Is there a complete gap above band 2 of a tetragonal lattice with space group P4₂/mnm?

An atom in the infinite continuum has H = −∇² + V with

V = −1.5 (cos x cos z + cos y cos z) + 2.5 sin x sin y cos z.

The coordinates are the phases bᵢ·r of the cell's reciprocal basis, so ∇² = ∂x² + ∂y² + 0.75∂z², with energies in units of ħ²b₁²/2m. Reciprocal vectors G = (h, j, l) have integer entries, and |G|² = h² + j² + 0.75l². Bound Δ = min E₃(k) − max E₂(k), over the whole Brillouin zone of the primitive cell.

Bounds are rounded outwards (lower ones down, upper ones up), and squared distances are rounded up. Percentages and bounds on Δ come from the printed numbers, unless marked “before rounding” or “by slope”.

Term by term V ≥ −(1.5×2 + 2.5×1) = −5.5, and subdividing the cell proves V ≥ v = −3.41. Treated as separate oscillators (uncertified), the wells give no gap above band 2, to the digits shown.

well at (in units of π) | per primitive cell | V | curvatures κ | quanta √(2κ) | lowest level
(0.30, 1.70, 0) | 4 | −3.40 | 1.60, 2.55, 3.40 | 1.79, 2.26, 2.61 | −0.07

Symmetry and time reversal leave 1/16 of the zone, a polyhedron with corners Γ = (0, 0, 0), Z = (0, 0, 1/2), X = (1/2, 0, 0), R = (1/2, 0, 1/2), M = (1/2, 1/2, 0) and A = (1/2, 1/2, 1/2), where |k|² ≤ 11/16. Plane waves up to a cutoff give upper bounds. On the rest H(k) ≥ d(G) = (|G| − |k|max)² − 3.41. If every d exceeds 0, subtracting Σ V|G⟩⟨G|V/(d) over them (Schur) gives a lower matrix, whose levels below 0 are lower bounds at every k. Where a coarse search puts the edges, the two matrices give:

G² up to | waves | least d | E₂ at Γ | E₃ at M
3 | 29 | (√4 − 0.829)² − 3.41 ≈ −2.0 | ≤ −0.518, no lower bound | ≤ 0.080, no lower bound
5.75 | 81 | (√6.75 − 0.829)² − 3.41 ≈ −0.3 | ≤ −0.732, no lower bound | ≤ −0.210, no lower bound
9.75 | 147 | (√10 − 0.829)² − 3.41 ≈ 2.0 | [−0.762, −0.745] | [−0.293, −0.249]
14.75 | 277 | (√15.75 − 0.829)² − 3.41 ≈ 6.4 | [−0.74999, −0.74956] | [−0.2588, −0.2573]
20 | 455 | (√20.75 − 0.829)² − 3.41 ≈ 10.5 | [−0.749751, −0.749731] | [−0.258106, −0.258046]

With 455 waves, the symmetry points and corners show that Δ ≤ −0.258 + 0.75 = 0.492:

k | levels for V = 0 | lower bands, roughly | E₂ | E₃
Γ | 0, 3/4 (×2) | −0.90 | [−0.750, −0.749] | [−0.130, −0.129]
Z | 3/16 (×2), 19/16 (×8) | −0.83 | [−0.832, −0.831] | [−0.127, −0.126]
X | 1/4 (×2), 1 (×4) | −0.81 | [−0.810, −0.809] | [−0.189, −0.188]
R | 7/16 (×4) | −0.80 | [−0.805, −0.804] | [−0.210, −0.209]
M | 1/2 (×4) | −0.78 | [−0.781, −0.780] | [−0.259, −0.258]
A | 11/16 (×8) | −0.78 | [−0.779, −0.778] | [−0.248, −0.247]

In between, use that H(k) − |k|² is affine in k. Cut the domain into eight cells and freeze the two lowest states of each centre. Their top Ritz value is at least E₂ and convex in k, so the corners prove E₂ ≤ −0.621:

corners (worst 6 cells) | top Ritz value there
(1/4, 1/4, 1/4), Z, R, A | −0.740, −0.695, −0.727, −0.621
Γ, Z, R, (1/4, 1/4, 1/4) | −0.621, −0.755, −0.661, −0.731
(1/4, 1/4, 1/4), X, R, A | −0.726, −0.688, −0.739, −0.632
(1/4, 1/4, 1/4), X, M, A | −0.725, −0.673, −0.705, −0.646
Γ, X, (1/4, 1/4, 0), (1/4, 1/4, 1/4) | −0.656, −0.701, −0.743, −0.727
Γ, X, (1/4, 0, 1/4), (1/4, 1/4, 1/4) | −0.657, −0.701, −0.758, −0.727

For E₃, cut the domain afresh, and in each cell add to the lower matrix a large multiple of the projector on the centre's two lowest states. That has rank two, so the least eigenvalue μ is still at most E₃. For any point c, μ − |k − c|² is concave in k, so its least value at the corners bounds the whole cell. With rounded entries this gives E₃ ≥ −0.385:

corners (worst 6 cells) | μ there | c | squared distance to c | least difference
(1/4, 1/4, 1/4), X, R, A | −0.231, −0.216, −0.237, −0.317 | (0.5, 0.31, 0.31) | 0.069, 0.169, 0.124, 0.064 | −0.385
(1/4, 1/4, 1/4), X, M, A | −0.228, −0.244, −0.296, −0.285 | (0.5, 0.3, 0.24) | 0.066, 0.134, 0.084, 0.091 | −0.380
(1/4, 1/4, 0), X, M, (1/4, 1/4, 1/4) | −0.211, −0.247, −0.334, −0.212 | (0.5, 0.34, 0) | 0.071, 0.116, 0.026, 0.118 | −0.363
(1/4, 1/4, 1/4), (1/4, 1/4, 1/2), R, A | −0.209, −0.211, −0.266, −0.320 | (0.5, 0.3, 0.5) | 0.112, 0.065, 0.090, 0.040 | −0.360
Γ, Z, R, (1/4, 1/4, 1/4) | −0.156, −0.153, −0.293, −0.219 | (0.33, 0, 0.33) | 0.191, 0.131, 0.051, 0.074 | −0.347
Γ, X, R, (1/4, 1/4, 1/4) | −0.198, −0.228, −0.266, −0.225 | (0.29, 0, 0.29) | 0.148, 0.108, 0.078, 0.066 | −0.346

Conversely, E₂ ≥ −0.749751 at Γ and E₃ ≤ −0.258046 at M, so Δ ≤ 0.491705. The slack is the distance to that, as a share of its size. Now bisect the worst cell repeatedly, each half keeping its parent's bound if that is better. Here the corner values and distances aren't rounded. For comparison, the last column uses only that √(E + 3.41) has slope at most 1 in k, with at least as many cells.

cells | max E₂ ≤ | min E₃ ≥ | Δ ≥ | slack | time | Δ ≥, by slope
3 + 3 | −0.524 | −0.485 | 0.039 | 92% | 0.5 s | −2.603
8 + 8 | −0.621 | −0.382 | 0.239 | 51% | 1.6 s | −1.895
40 + 40 | −0.718 | −0.281 | 0.437 | 11% | 10 s | −0.948
200 + 200 | −0.7484 | −0.2582 | 0.4902 | 0.31% | 49 s | −0.259

So 0.4902 ≤ Δ ≤ 0.491705, and the gap is complete. Before rounding, the cutoff's uncertainty in the two levels behind the upper bound makes up 5.5% of this interval. Discarding the cells whose bounds rule them out puts the minimum within 0.087 of M, up to symmetry.

The same proof at other depths gives:

V scaled by | max E₂ | min E₃ | Δ
0.25 | [0.533, 0.536] | [0.456, 0.459] | [−0.080, −0.074]
0.5 | [0.159, 0.162] | [0.323, 0.326] | [0.161, 0.167]
0.75 | [−0.275, −0.274] | [0.083, 0.086] | [0.357, 0.361]
1 | [−0.749751, −0.7484] | [−0.2582, −0.258046] | [0.4902, 0.491705]

The gap opens between 0.25 and 0.5 times this depth.